Casimir bounds for a Heisenberg magnet on a graph of six sites and eleven bonds

Site i has spin sᵢ and spin vector Sᵢ (ħ = 1). Enclose the lowest eigenvalue E₀ of
  (a) H = 3S₁·S₂ + 3S₁·S₃ + 2S₂·S₃ + S₂·S₄ + S₂·S₅ + 3S₂·S₆ + S₃·S₄ + S₃·S₅ + 3S₃·S₆ + 3S₄·S₆ + S₅·S₆, with all spins 3/2
  (b) H = S₁·S₂ + S₁·S₃ + 2S₂·S₃ + 2S₂·S₄ + 2S₂·S₅ + 2S₂·S₆ + 2S₃·S₄ + 2S₃·S₅ + 2S₃·S₆ + S₄·S₆ + S₅·S₆, with spin 5/2 on sites 1, 2, 3 and 6; 1/2 on sites 4 and 5
  (c) H = S₁·S₂ + S₁·S₃ + S₂·S₃ + S₂·S₄ + S₂·S₅ + S₂·S₆ + S₃·S₄ + S₃·S₅ + S₃·S₆ + S₄·S₆ + S₅·S₆, with all spins 1/2

Bounds are rounded outwards (lower ones down, upper ones up). Percentages come from the rounded numbers as printed.

(a) Giving each term its own lowest eigenvalue, E₀ ≥ −165/2. Larger blocks can do better, and the addition of angular momenta solves some of them.

If the spins of two groups of sites add up to p ≥ q, the scalar product of their spin vectors is at least −q(p + 1). Allowing stars (a site with some of its neighbours), write H as the sum of the left sides in
  S₄·S₆ ≥ −(3/2)·(5/2) = −15/4
  2S₁·(S₂ + S₃) ≥ −2·(3/2)·4 = −12
  S₂·(S₁ + S₃ + S₄ + S₅ + S₆) ≥ −(3/2)·(17/2) = −51/4
  S₃·(S₁ + S₂ + S₄ + S₅ + S₆) ≥ −51/4
  S₆·(S₂ + S₃ + S₄) ≥ −(3/2)·(11/2) = −33/4
  S₆·(S₂ + S₃ + S₄ + S₅) ≥ −(3/2)·7 = −21/2
The shared terms add up: 1 + 1 + 1 = 3 for S₄·S₆, S₂·S₆, S₃·S₆; 2 + 1 = 3 for S₁·S₂, S₁·S₃; 1 + 1 = 2 for S₂·S₃. So E₀ ≥ −60.

Over all pairs of a group with total spin S, Σ Sᵢ·Sⱼ = [S(S+1) − Σ sᵢ(sᵢ+1)]/2. Allowing fully connected groups, write H as the sum of the left sides in
  2S₁·(S₂ + S₃) ≥ −12
  S₆·(S₂ + S₃ + S₄) ≥ −33/4
  S₁·S₂ + S₁·S₃ + S₂·S₃ ≥ (3/4 − 3·(15/4))/2 = −21/4
  S₂·S₃ + S₂·S₅ + S₂·S₆ + S₃·S₅ + S₃·S₆ + S₅·S₆ ≥ (0 − 4·(15/4))/2 = −15/2
  S₂·S₄ + S₂·S₆ + S₄·S₆ ≥ −21/4
  S₃·S₄ + S₃·S₆ + S₄·S₆ ≥ −21/4
Here 2 + 1 = 3 for S₁·S₂, S₁·S₃; 1 + 1 + 1 = 3 for S₂·S₆, S₃·S₆, S₄·S₆; 1 + 1 = 2 for S₂·S₃. So E₀ ≥ −87/2 = −43.5. Allowing bipartite blocks (two groups with every bond between them) gains nothing.

For an upper bound, take the state with
  S₂ + S₃ + S₄ (spin 9/2) and S₁ + S₅ + S₆ (spin 9/2) coupled to spin 0, with scalar product −99/4
In a group of sites at its largest spin p, Sᵢ acts as sᵢ/p times the group's spin, and an inner bond gives sᵢsⱼ. This gives ⟨H⟩ = 3·(−11/4) + 3·(−11/4) + 2·(9/4) + 9/4 − 11/4 + 3·(−11/4) + 9/4 − 11/4 + 3·(−11/4) + 3·(−11/4) + 9/4 = −71/2 = −35.5.

Hence −43.5 ≤ E₀ ≤ −35.5, a gap of 23% of the trial energy's depth below the spectrum's mean (at 0). Numerically (uncertified) E₀ ≈ −36.4099, so the lower bound has 89% of the slack.

(b) Term by term, E₀ ≥ −175/2.

Allowing stars, write H as the sum of the left sides in
  S₂·(S₁ + S₃ + S₄ + S₅ + S₆) ≥ −(5/2)·(19/2) = −95/4
  S₃·(S₁ + S₂ + S₄ + S₅ + S₆) ≥ −95/4
  S₄·(S₂ + S₃) ≥ −(1/2)·6 = −3
  S₅·(S₂ + S₃) ≥ −3
  S₆·(S₂ + S₃ + S₄ + S₅) ≥ −(5/2)·7 = −35/2
Here 1 + 1 = 2 for S₂·S₃, S₂·S₄, S₂·S₅, S₂·S₆, S₃·S₄, S₃·S₅, S₃·S₆. So E₀ ≥ −71.

Allowing fully connected groups, write H as the sum of the left sides in
  S₁·(S₂ + S₃) ≥ −(5/2)·6 = −15
  S₄·(S₂ + S₃) ≥ −3
  S₅·(S₂ + S₃) ≥ −3
  S₂·S₃ + S₂·S₄ + S₂·S₆ + S₃·S₄ + S₃·S₆ + S₄·S₆ ≥ (0 − 3·(35/4) − 3/4)/2 = −27/2
  S₂·S₃ + S₂·S₅ + S₂·S₆ + S₃·S₅ + S₃·S₆ + S₅·S₆ ≥ −27/2
Here 1 + 1 = 2 for S₂·S₄, S₃·S₄, S₂·S₅, S₃·S₅, S₂·S₃, S₂·S₆, S₃·S₆. So E₀ ≥ −48. Allowing bipartite blocks gains nothing.

For an upper bound, take the state with
  S₁ + S₄ + S₅ + S₆ (spin 6) and S₂ + S₃ (spin 5) coupled to spin 1 up, with scalar product −35 and ⟨S₁ᶻ⟩ = ⟨S₆ᶻ⟩ = 35/24, ⟨S₂ᶻ⟩ = ⟨S₃ᶻ⟩ = −5/4, ⟨S₄ᶻ⟩ = ⟨S₅ᶻ⟩ = 7/24
The moments follow from a rule: if spins p and q are coupled to total spin S with Sᶻ = S, the first has the mean z component [S(S+1) + p(p+1) − q(q+1)]/(2S + 2). This gives ⟨H⟩ = −175/24 − 175/24 + 2·(25/4) + 2·(−35/24) + 2·(−35/24) + 2·(−175/24) + 2·(−35/24) + 2·(−35/24) + 2·(−175/24) + 5/4 + 5/4 = −485/12 ≤ −40.4166.

Hence −48 ≤ E₀ ≤ −40.4166, a gap of 19% of the trial energy's depth below the spectrum's mean (at 0). Numerically E₀ ≈ −40.5857, so the lower bound has 98% of the slack.

(c) Term by term, E₀ ≥ −33/4.

Allowing stars, write H as the sum of the left sides in
  S₂·(S₁ + S₄ + S₅ + S₆) ≥ −(1/2)·3 = −3/2
  S₃·(S₁ + S₂ + S₄ + S₅ + S₆) ≥ −(1/2)·(7/2) = −7/4
  S₆·(S₄ + S₅) ≥ −(1/2)·2 = −1
So E₀ ≥ −17/4 = −4.25.

Allowing fully connected groups, write H as the sum of the left sides in
  (1/3)S₂·(S₁ + S₄ + S₅) ≥ −(1/3)·(1/2)·(5/2) = −5/12
  (1/3)S₃·(S₁ + S₄ + S₅) ≥ −5/12
  (2/3)[S₁·S₂ + S₁·S₃ + S₂·S₃] ≥ (2/3)(3/4 − 3·(3/4))/2 = −1/2
  (1/6)[S₂·S₃ + S₂·S₄ + S₃·S₄] ≥ (1/6)(3/4 − 3·(3/4))/2 = −1/8
  (1/6)[S₂·S₃ + S₂·S₅ + S₃·S₅] ≥ −1/8
  (1/2)[S₂·S₄ + S₂·S₆ + S₄·S₆] ≥ (1/2)(3/4 − 3·(3/4))/2 = −3/8
  (1/2)[S₂·S₅ + S₂·S₆ + S₅·S₆] ≥ −3/8
  (1/2)[S₃·S₄ + S₃·S₆ + S₄·S₆] ≥ −3/8
  (1/2)[S₃·S₅ + S₃·S₆ + S₅·S₆] ≥ −3/8
Here 1/3 + 2/3 = 1 for S₁·S₂, S₁·S₃; 1/3 + 1/6 + 1/2 = 1 for S₂·S₄, S₂·S₅, S₃·S₄, S₃·S₅; 2/3 + 1/6 + 1/6 = 1 for S₂·S₃; 1/2 + 1/2 = 1 for S₂·S₆, S₄·S₆, S₅·S₆, S₃·S₆. So E₀ ≥ −37/12 ≥ −3.0834. Allowing bipartite blocks gains nothing.

For an upper bound, take 2a + 2b − c, where a = (1,2)(3,4)(5,6), b = (1,3)(2,5)(4,6), c = (1,6)(2,3)(4,5) are products of singlets (↑↓ − ↓↑)/√2. Between two of them, Sᵢ·Sⱼ is −3/4 or 3/4 times the overlap if their bonds link i to j in an odd or even number of steps, and otherwise 0. So
  ⟨a|H|a⟩ = (3/4)(−1 − 1 − 1) = −9/4
  ⟨a|b⟩ = 1/4, ⟨a|H|b⟩ = (3/16)(−1 − 1 + 1 − 1 − 1 + 1 − 1 − 1 + 1 − 1 − 1) = −15/16
  ⟨a|c⟩ = 1/4, ⟨a|H|c⟩ = (3/16)(−1 + 1 − 1 + 1 − 1 + 1 − 1 + 1 − 1 + 1 − 1) = −3/16
  ⟨b|H|b⟩ = (3/4)(−1 − 1 − 1) = −9/4
  ⟨b|c⟩ = 1/4, ⟨b|H|c⟩ = (3/16)(1 − 1 − 1 + 1 − 1 − 1 − 1 + 1 + 1 − 1 + 1) = −3/16
  ⟨c|H|c⟩ = (3/4)(−1) = −3/4
and ⟨H⟩ = [4·(−9/4) + 8·(−15/16) − 4·(−3/16) + 4·(−9/4) − 4·(−3/16) − 3/4]/[4 + 8·(1/4) − 4·(1/4) + 4 − 4·(1/4) + 1] = −11/4 = −2.75.

Hence −3.0834 ≤ E₀ ≤ −2.75, a gap of 12% of the trial energy's depth below the spectrum's mean (at 0). Numerically E₀ ≈ −2.7500, so the lower bound has all of the slack.